Relaxation rate of a birth–death process with self-repressed production

A count n = 0, 1, 2, … rises by one at rate b(n) = 40/(n + 1) (self-repressed production) and falls by one at rate d(n) = 0.1n(n − 1) + 3 min(n, 6) (pairwise competition + service). Bound the generator's gap Δ, with no cut-off on n.

Bounds are rounded outwards (lower ones down, upper ones up), and the constant B in Hardy's inequality is rounded up. Percentages come from the printed bounds.

For any observable f, the differences f(n+1) − f(n) decay under a tridiagonal matrix whose row n is −d(n), a(n) = b(n) + d(n+1), −b(n+1). Constants drop out, so its lowest level is Δ. A positive trial vector with successive ratios v(n) gives Chen's Barta-type bound Δ ≥ inf κ(n), κ = a(n) − d(n)/v(n−1) − b(n+1)v(n).
With v = 1, κ = (n³ + 3n² + 2n + 200)/[5(n + 1)(n + 2)] for n ≥ 6, and runs 23, 148/15, 101/15, 5.6, 77/15, 104/21, 67/35, 88/45, 92/45, …. Its least value is at n = 6, so Δ ≥ 67/35.
With v = 9/7, κ = (7n⁴ + 77n³ + 1442n² + 292n + 11520)/[315(n + 1)(n + 2)] for n ≥ 6, and runs 121/7, 706/105, 331/63, 572/105, 647/105, 7.10, 541/105, 118/21, 6.15, …. Its least value is at n = 6, so Δ ≥ 541/105.

From π(n+1)/π(n) = b(n)/d(n+1), the equilibrium π runs 0.0052, 0.069, 0.223, 0.310, 0.235, 0.111, 0.035, 0.0090, …, with median 3. Hardy's inequality gives Δ ≥ 1/(4B), where B is the largest product of a tail's probability and the resistance Σ1/(πb) between it and the median. From the unrounded π, the largest on each side are 0.298 × 0.336 for n ≤ 2 and 0.157 × 0.854 for n ≥ 5. So Δ ≥ 1/(4 × 0.135) ≥ 1.85.

To force κ ≥ x, take p(n) = b(n+1)v(n) from the pivots p(n) = a(n) − x − b(n)d(n)/p(n−1):
n | b | d | a | p at x = 5.9, rounded down | at 6, up
0 | 40 | 0 | 43 | 37.1 | 37
1 | 20 | 3 | 26.2 | 18.6 | 18.6
2 | 40/3 | 6.2 | 344/15 | 12.5 | 12.5
3 | 10 | 9.6 | 23.2 | 9.62 | 9.52
4 | 8 | 13.2 | 25 | 8.12 | 7.91
5 | 20/3 | 17 | 83/3 | 7.8 | 7.34
6 | 40/7 | 21 | 977/35 | 6.62 | 5.57
7 | 5 | 22.2 | 28.6 | 5.93 | 2.68
8 | 40/9 | 23.6 | 1334/45 | – | −15.4
As p(7) ≥ (4/3)b(8), continue with v = 4/3. Then κ(8 + j) − 5.9 ≥ (3j⁴ + 126j³ + 1773j² + 8258j + 7680)/[120(j + 9)(j + 10)] ≥ 0, so Δ ≥ 5.9. The pivot −15.4 shows that a finite block has a level at or below 6, so Δ ≤ 6.

The same two tests, with x optimized:
pivots kept | tail v | Δ ≥ | Δ ≤ | width over the best upper bound | seconds
2 | 13/10 | 5.16 | 23.2 | 304% | 0.09
4 | 4/3 | 5.32 | 9.96 | 78% | 0.08
6 | 7/5 | 5.890 | 6.72 | 14% | 0.08
7 | 4/3 | 5.918 | 6.24 | 5.4% | 0.08
9 | 11/9 | 5.93192 | 5.961 | 0.49% | 0.07
11 | 7/6 | 5.93220 | 5.9334 | 0.020% | 0.07
13 | 9/8 | 5.93222 | 5.93225 | <0.001% | 0.09

So 5.93222 ≤ Δ ≤ 5.93225, a width of under 0.001% of the upper bound. Hardy reaches 31% of that bound, and v = 9/7 reaches 87%. The test function n has ⟨b⟩/Var n ≈ 10.5/1.69, about 1.05 times that bound (uncertified).